Two qubits with Heisenberg exchange, and one mode with rotating-wave coupling

With Pauli matrices X, Y, Z and an untruncated oscillator a, in units of a's quantum,
H = Z₁ + Z₂ + X₁X₂ + Y₁Y₂ + Z₁Z₂ + a†a + [(0.6(X₁ − X₂) − 0.6i(Y₁ − Y₂))a† + h.c.].
Bound the ground energy E from below, by sums of squares and by constraints on the ground state's moments.

Bounds are rounded outwards (lower ones down, upper ones up). Gaps and percentages come from the printed numbers.

H is real and commutes with Z₁Z₂(−1)^(a†a) and the relabelling (2 → 1, 1 → 2, a → −a). A Ritz state with up to 2 quanta gives E ≤ −3.76495033, which is S ≈ 0.765 below the uncoupled level at −3.000. Dropping the square A†A with A = 0.6(X₁ − X₂) − 0.6i(Y₁ − Y₂) + a leaves −1.44 + 0.28(Z₁ + Z₂) + 1.72(X₁X₂ + Y₁Y₂) + Z₁Z₂, so E ≥ −5.8800, a gap of 2.8 S.

Any other squares A†A may be dropped too, if what remains acts on the qubits alone. Letting A combine a, a† and qubit operators of the same symmetry gives −4.1108, closing 84% of that gap. Further terms in A, the best pair first, with the runners-up in brackets:
Z₁Z₂a and Z₁Z₂a†: −3.76495034, 99.9999995% closed (in their place, the pair with X₁X₂a would reach about −3.93259315 and that with Y₁Y₂a −3.93259315).

Rounded, such a certificate is H = R + Σ Qᵢⱼvᵢ†vⱼ, with Q positive semidefinite and given by its lower triangle:
v = (X₁ − X₂, i(Y₁ − Y₂), X₁Z₂ − Z₁X₂, i(Y₁Z₂ − Z₁Y₂), a, a†, Z₁Z₂a, Z₁Z₂a†),
Q = [0.31; −0.13, 0.31; 0.12, −0.29, 0.31; −0.29, 0.12, −0.13, 0.31; 0.19, −0.19, 0.11, −0.11, 0.36; 0.11, 0.11, −0.11, −0.11, 0, 0.14; −0.11, 0.11, −0.19, 0.19, 0.14, 0, 0.36; −0.11, −0.11, 0.11, 0.11, 0, −0.14, 0, 0.14].
Expanding reproduces H's terms with oscillators, here up to adjoints and relabelling:
X₁a: 0.19 + 0.11 + 0.19 + 0.11 = 0.6
iY₁a: 0.19 + 0.11 + 0.19 + 0.11 = 0.6
a†a: 0.36 + 0.14 + 0.36 + 0.14 = 1
X₁Z₂a: 0.11 − 0.11 + 0.11 − 0.11 = 0
iY₁Z₂a: 0.11 − 0.11 + 0.11 − 0.11 = 0
Z₁Z₂a†a: 2·0.14 − 2·0.14 = 0
What remains is R = −2.76 + 1.08(X₁X₂ + Y₁Y₂) − 1.04Z₁Z₂, whose lowest eigenvalue gives E ≥ −3.88. This short version closes 95% of the first gap.

Allowing every A that is linear in the oscillator is the same as minimizing ⟨H⟩ over moments of degree 2 with all ⟨A†A⟩ ≥ 0, and gives −3.76495034. An eigenstate also has ⟨[H, O]⟩ = 0.
A ground state has ⟨O†[H, O]⟩ ≥ 0 as well, since O cannot lower its energy. One case limits the fourth moment:
O = a²: ⟨1.2(X₁a†²a − X₂a†²a) − 1.2i(Y₁a†²a − Y₂a†²a) + 2a†²a²⟩ ≤ 0.

With O running over the products whose commutator fits the degree, and ⟨Oᵢ†[H, Oⱼ]⟩ a positive matrix, these constraints leave the bound at −3.76495034, a gap of 1.3e-8 S, both at degree 2 (19 moments, 40 ms) and at degree 4 (44 moments, 80 ms). The solver's residuals are bounded with the ground state's ‖aᵏψ‖ ≤ 2.4ᵏ, which follows from taking those powers for O. Maximizing ⟨H⟩ under all the constraints gives E ≤ −3.7649499 with no trial state.

With ⟨H⟩ held below the Ritz bound, the squares and commutators of degree 4, with the limits on fourth moments, enclose these moments of the equal mixture of ground states:
moment | optimum with squares of degree 2 (uncertified) | proved
⟨Z₁⟩ | −0.169 | [−0.1689, −0.1688]
⟨X₁X₂⟩ | −0.831 | [−0.8312, −0.8311]
⟨Y₁Y₂⟩ | −0.831 | [−0.8312, −0.8311]
⟨Z₁Z₂⟩ | −0.662 | [−0.6623, −0.6622]
⟨X₁a⟩ | −0.265 | [−0.2650, −0.2649]
⟨iY₁a⟩ | −0.265 | [−0.2650, −0.2649]
⟨a²⟩ | within 1e-4 of 0 | [−0.0001, 0.0001]
⟨a†a⟩ | 0.169 | [0.1688, 0.1689]